The spinless Salpeter equation for a particle of mass 1 in a power plus a logarithm

In the continuum in three dimensions (ħ = c = 1), H = √(p² + 1) + V(r), with V = r² − 15 ln r. Bound the lowest level E for ℓ = 0, 1 and 2. Gaps are relative to the kinetic energy, without the rest mass.

Bounds are rounded outwards (lower ones down, upper ones up). Gaps come from the printed numbers.

Two local substitutes for the root give lower bounds. One is Herbst's inequality, which in the sector ℓ is |p| ≥ C/r with C = 2Γ(ℓ/2 + 1)²/Γ(ℓ/2 + ½)². It's applied after √(p² + 1) ≥ s|p| + √(1 − s²) for any s in [0, 1]. The other uses that the square root is operator monotone: for any φ(r), 1 + p² ≥ M = 1 + φ′ + (2ℓ + 2)φ/r − φ², so H ≥ V + √M if M ≥ 0. From above, the root lies below each tangent (1 + p² + μ²)/(2μ), which gives a Schrödinger operator, and Ritz's method can take it exactly in momentum space. All bounds are proved in interval arithmetic. Brackets show the gap to the best bound on the other side.

For ℓ = 0, where the kinetic energy is about 0.468 (uncertified):
- With C = 2/π and s = 0.23, V + 0.23C/r ≥ −7.5584, with its minimum at r ≈ 2.7, and the mass adds about 0.9732, so E ≥ −6.586 (183%).
- φ = 20r/(100 + r²) gives M = 1 + 60/(100 + r²) − 440r²/(100 + r²)² and E ≥ −6.485 (161%), tightest at r ≈ 2.8.
- The best φ solves a Klein–Gordon problem: a validated node count shows 1 + p² ≥ max(−5.908 − V, 0)², so E ≥ −5.908 (38%).
- The nonrelativistic tangent μ = 1 adds 1 to the level of p²/2 + V, at most −6.6039, so E ≤ −5.603 (65%).
- The tangent μ = 1.5 adds about 1.0833 to the level of p²/3 + V, at most −6.7901, so E ≤ −5.706 (43%).
- The radial function e^(−0.63r) has ⟨V⟩ ≈ −2.8165 and ⟨p²⟩ = 0.3969, so Jensen's inequality would put its kinetic term below 1.1820. Its momentum density, ∝ p²/(p² + 0.3969)⁴, gives about 1.1640, so E ≤ −1.652 (909%).
- Polynomials of 4, 6 and 8 terms times e^(−4r) give E ≤ −1.341, −5.124 and −5.730 (1 s).
So −5.908 ≤ E ≤ −5.730, a gap of 38%.

For ℓ = 1, where the kinetic energy is about 0.582 (uncertified):
- With C = π/2 and s = 0.5, V + 0.5C/r ≥ −7.3264, with its minimum at r ≈ 2.8, and the mass adds about 0.8660, so E ≥ −6.461 (140%).
- φ = 0.3r e^(−0.1r) gives M = 1 + 1.5e^(−0.1r) − 0.03r e^(−0.1r) − 0.09r²e^(−0.2r) and E ≥ −6.315 (115%), tightest at r ≈ 2.8.
- The best φ gives E ≥ −5.776 (23%).
- The nonrelativistic tangent μ = 1 adds 1 to the level of p²/2 + V, at most −6.4622, so E ≤ −5.462 (54%).
- The tangent μ = 1.6 adds 1.1125 to the level of p²/3.2 + V, at most −6.7288, so E ≤ −5.616 (27%).
- The radial function r e^(−0.98r) has ⟨V⟩ ≈ −4.6884 and ⟨p²⟩ = 0.9604, so Jensen's inequality would put its kinetic term below 1.4002. Its momentum density, ∝ p⁴/(p² + 0.9604)⁶, gives about 1.3672, so E ≤ −3.321 (422%).
- Polynomials of 4, 6 and 8 terms times r e^(−3r) give E ≤ −5.170, −5.539 and −5.644 (1.1 s).
So −5.776 ≤ E ≤ −5.644, a gap of 23%.

For ℓ = 2, where the kinetic energy is about 0.770 (uncertified):
- With C = 8/π and s = 0.68, V + 0.68C/r ≥ −6.986, with its minimum at r ≈ 2.8, and the mass adds about 0.7332, so E ≥ −6.253 (98%).
- φ = 13r/(25 + r²) gives M = 1 + 91/(25 + r²) − 195r²/(25 + r²)² and E ≥ −6.072 (75%), tightest at r ≈ 2.8.
- φ = 20r/(25 + r²) − 3.3r/(4 + r²) gives M = 1 − 23.1/(4 + r²) + 140/(25 + r²) − 4.29r²/(4 + r²)² + 132r²/((25 + r²)(4 + r²)) − 440r²/(25 + r²)² and E ≥ −6.013 (67%), tightest at r ≈ 2.8.
- The best φ gives E ≥ −5.576 (10%).
- The nonrelativistic tangent μ = 1 adds 1 to the level of p²/2 + V, at most −6.1876, so E ≤ −5.187 (51%).
- The tangent μ = 1.79 adds about 1.1743 to the level of p²/3.58 + V, at most −6.6285, so E ≤ −5.454 (16%).
- The radial function r² e^(−1.3r) has ⟨V⟩ ≈ −5.4751 and ⟨p²⟩ = 1.69, so Jensen's inequality would put its kinetic term below 1.6402. Its momentum density, ∝ p⁶/(p² + 1.69)⁸, gives about 1.5958, so E ≤ −3.879 (220%).
- Polynomials of 4, 6 and 8 terms times r² e^(−4r) give E ≤ −4.414, −5.439 and −5.496 (1.1 s).
So −5.576 ≤ E ≤ −5.496, a gap of 10%.

These bounds don't separate ℓ = 0 from ℓ = 1.